Bazley's bounds for two particles on a sphere around a magnetic monopole, with dipolar repulsion

Two charged particles on a sphere that is pierced evenly by five flux quanta have H = ½(π₁² + π₂²) + V, with V = 20/r³ along the chord r, for unit radius. The π are kinetic momenta, every Landau level is kept, and there is no Zeeman term. E is the lowest level with total angular momentum 0, whose states are spatially antisymmetric.

Bounds are rounded outwards (lower ones down, upper ones up). Gaps come from the printed numbers.

Write the state as f(r) times the free state in the lowest Landau level. On f, H = 5/2 + K + V, and means ⟨…⟩ have the weight r¹¹ on [0, 2]. Here Krᵏ = ¼k(k + 12) rᵏ − k(k + 10) rᵏ⁻², so Kr² = −24 + 7r² and Kr⁴ = −56r² + 16r⁴. ⟨Krᵏ⟩ = 0 and ⟨r⟩ = 24/13 give ⟨r⁻³⟩ = 1/6, ⟨r⁻¹⟩ = 6/11, ⟨r²⟩ = 24/7, ⟨r³⟩ = 32/5, ⟨r⁴⟩ = 12, ⟨r⁵⟩ = 384/17, ⟨r⁶⟩ = 128/3, ⟨r⁷⟩ = 1536/19, ⟨r⁸⟩ = 768/5, ⟨r⁹⟩ = 2048/7 and ⟨r¹¹⟩ = 24576/23.

K has eigenfunctions f₀ = 1, f₁ = 1 − (7/24)r² and f₂ = 1 − (2/3)r² + (3/28)r⁴, at 0, 7 and 16, and ⟨f₁²⟩ = ⟨1 − (7/12)r² + (49/576)r⁴⟩ = 1 − 2 + 49/48 = 1/48 and ⟨f₂²⟩ = ⟨1 − (4/3)r² + (83/126)r⁴ − (1/7)r⁶ + (9/784)r⁸⟩ = 1 − 32/7 + 166/21 − 128/21 + 432/245 = 1/735. If P projects on the first n, Schwarz's inequality gives Bazley's V ≥ P(PV⁻¹P)⁻¹P. K plus this smaller operator is an n × n matrix with all other levels untouched, so its levels are lower bounds. V⁻¹ = r³/20 needs
⟨f₀|r³|f₀⟩ = ⟨r³⟩ = 32/5
⟨f₀|r³|f₁⟩ = ⟨r³ − (7/24)r⁵⟩ = 32/5 − 112/17 = −16/85
⟨f₁|r³|f₁⟩ = ⟨r³ − (7/12)r⁵ + (49/576)r⁷⟩ = 32/5 − 224/17 + 392/57 = 488/4845
⟨f₀|r³|f₂⟩ = ⟨r³ − (2/3)r⁵ + (3/28)r⁷⟩ = 32/5 − 256/17 + 1152/133 = 32/11305
⟨f₁|r³|f₂⟩ = ⟨r³ − (23/24)r⁵ + (19/63)r⁷ − (1/32)r⁹⟩ = 32/5 − 368/17 + 512/21 − 64/7 = −16/1785
⟨f₂|r³|f₂⟩ = ⟨r³ − (4/3)r⁵ + (83/126)r⁷ − (1/7)r⁹ + (9/784)r¹¹⟩ = 32/5 − 512/17 + 21248/399 − 2048/49 + 13824/1127 = 31456/5460315.
Normalized, V⁻¹ ≈ [[0.3200, −0.06521, 0.003837], [−0.06521, 0.2417, −0.08418], [0.003837, −0.08418, 0.2117]], which is inverted before rounding.
n = 1 gives the level 20/(32/5) ≈ 3.125 < 7, so E − 5/2 ≥ 3.125.
For n = 2, inverting and adding K gives [[3.3068, 0.8920], [0.8920, 11.3774]], with lowest eigenvalue 7.3421 − √(4.0353² + 0.8920²) ≈ 3.209 < 16, so E − 5/2 ≥ 3.209.
For n = 3, inverting and adding K gives [[3.3282, 1.0177, 0.3443], [1.0177, 12.1128, 2.0145], [0.3443, 2.0145, 21.5182]], with lowest eigenvalue 3.211 < 27, so E − 5/2 ≥ 3.211.

From above, ⟨1/r³ − (7/24)/r⟩ = 1/6 − 7/44 = 1/132 and ⟨1/r³ − (7/12)/r + (49/576)r⟩ = 1/6 − 7/22 + 49/312 = 19/3432 give the Ritz matrix [[3.333, 1.050], [1.050, 12.315]], with lowest eigenvalue 7.824 − √(4.491² + 1.050²) ≈ 3.212. Here are the bounds on E − 5/2, with gaps relative to V's shift of this level, about 3.21.
n | lower | upper | gap
1 | 3.125 | 3.334 | 6.5%
2 | 3.2093 | 3.2123 | 0.093%
4 | 3.2112457 | 3.2112504 | 0.00015%
8 | 3.211249453 | 3.211249470 | 5.3×10⁻⁷%
16 | 3.21124946390 | 3.21124946392 | 6.2×10⁻¹⁰%
Altogether 5.71124946390 ≤ E ≤ 5.71124946392.